Random springs in a harmonic square tube: the zero-point energy

Atoms of mass 1 on the infinite square tube (four legs, joined by a ring of rungs at every step) have one displacement x each. A site has 2 leg bonds and 2 rung bonds. A bond costs ½K(x_i − x_j)², with K = 1 (leg) and 2 (rung), and each site has a tether ½x². Independently, with probability 1/2, each bond has its stiffness multiplied by 1/9.
Bound the quantum ground-state energy per atom, e, with ħ = 1.

Bounds and ranges, including those in percent, are rounded outwards (lower ends down, upper ends up). Gaps and other percentages come from the printed bounds.

Let ξ = 1 or 1/9 be the factor on a bond's stiffness, so that ξ_k = ⟨ξᵏ⟩ = 5/9, 41/81, 365/729, 3281/6561. With D the force-constant matrix in mass-weighted coordinates, e = ½ tr √D per atom. This is 1.281412 to 1.281413 if every ξ = 1, and 0.641788 to 0.641789 if every ξ = 1/9. It is jointly concave in the ξ's and, as a trace norm, jointly convex in their square roots. By Jensen's inequality, the uniform crystal with ξ = 5/9 gives e ≤ 1.0160, and that with ξ = 4/9 = ⟨√ξ⟩² gives e ≥ 0.9373. Raising one ξ lowers D^(−1/2), and with it the slope of e in any other, so e is also concave in the probability. Two pure domains thus give e ≥ 1/2 × 1.281412 + 1/2 × 0.641788 ≥ 0.9616.

At most μ₀ = 1 mode per atom can have ω > 0. The moments μ_k = tr Dᵏ per atom are sums over closed walks on the springs. Staying on one has the weight K(1/m_i + 1/m_j), and stepping to another at the same atom ±K/m (a tether is a spring with one end fixed). Using one bond j times brings a factor ξ_j:
μ₁ = 1 + 6ξ₁ = 13/3
μ₂ = 1 + 12ξ₁ + 20ξ₂ + 26ξ₁² = 697/27
μ₃ = 1 + 18ξ₁ + 60ξ₂ + 78ξ₁² + 72ξ₃ + 252ξ₁ξ₂ + 72ξ₁³ = 4987/27
μ₄ = 1 + 24ξ₁ + 120ξ₂ + 156ξ₁² + 288ξ₃ + 1008ξ₁ξ₂ + 288ξ₁³ + 272ξ₄ + 1184ξ₁ξ₃ + 594ξ₂² + 1476ξ₁²ξ₂ + 160ξ₁⁴ = 9602947/6561

Now 2e sums ω over the modes, and μ_k sums ω²ᵏ. By Hölder's inequality, e ≤ ½√(μ₀μ₁) ≤ 1.0409 and e ≥ ½√(μ₁³/μ₂) ≥ 0.8877. Polynomials that are nonnegative for ω ≥ 0 and have no odd power beyond ω, summed over the modes, do better:
(ω − 1.5)²(ω − 3)²(ω² + 9ω + 24.75) = ω⁶ − 27ω⁴ + 379.6875ω² − 820.125ω + 501.1875 ≥ 0, so 1640.25e ≤ 501.1875μ₀ + 379.6875μ₁ − 27μ₂ + μ₃, or e ≤ 0.9964.
ω(ω − 2)²(ω − 3)²(31ω³ + 310ω² + 1111ω + 1500) = 31ω⁸ − 842ω⁶ + 8623ω⁴ − 50004ω² + 54000ω ≥ 0, so 108000e ≥ 50004μ₁ − 8623μ₂ + 842μ₃ − 31μ₄, or e ≥ 0.9650.

Such polynomials with n double roots need the moments up to μ_2n, and the best roots are Gauss nodes. The moments are exact, from an expansion in the fluctuations of ξ with the listed number of terms.
n | μ_2n/μ_(2n−1) | terms | e ≥ | e ≤ | gap/upper bound | seconds from n − 1 to n
2 | 7.92 | 110 | 0.9686 | 0.9956 | 2.7% | 0.003
3 | 8.81 | 792 | 0.9856 | 0.9918 | 0.63% | 0.005
4 | 9.33 | 5326 | 0.98947 | 0.99118 | 0.17% | 0.02
5 | 9.68 | 34192 | 0.99058 | 0.99106 | 0.048% | 0.1
6 | 9.93 | 211581 | 0.990888 | 0.991032 | 0.015% | 0.7
7 | 10.1 | 1269991 | 0.990984 | 0.991026 | 0.0042% | 9
In all, 0.990984 ≤ e ≤ 0.991026.

The random mixture lies 3.055% to 3.061% above two pure domains. At other probabilities, with n = 6:
probability | μ₁ | μ₂ | e ≥ | e ≤ | excess over domains
0.1 | 97/15 | 51.541 | 1.227394 | 1.227548 | 0.81% to 0.83%
0.25 | 17/3 | 3331/81 | 1.142819 | 1.142979 | 1.90% to 1.92%
0.75 | 3 | 353/27 | 0.824058 | 0.824155 | 2.78% to 2.81%
0.9 | 2.2 | 1499/225 | 0.716552 | 0.716591 | 1.530% to 1.537%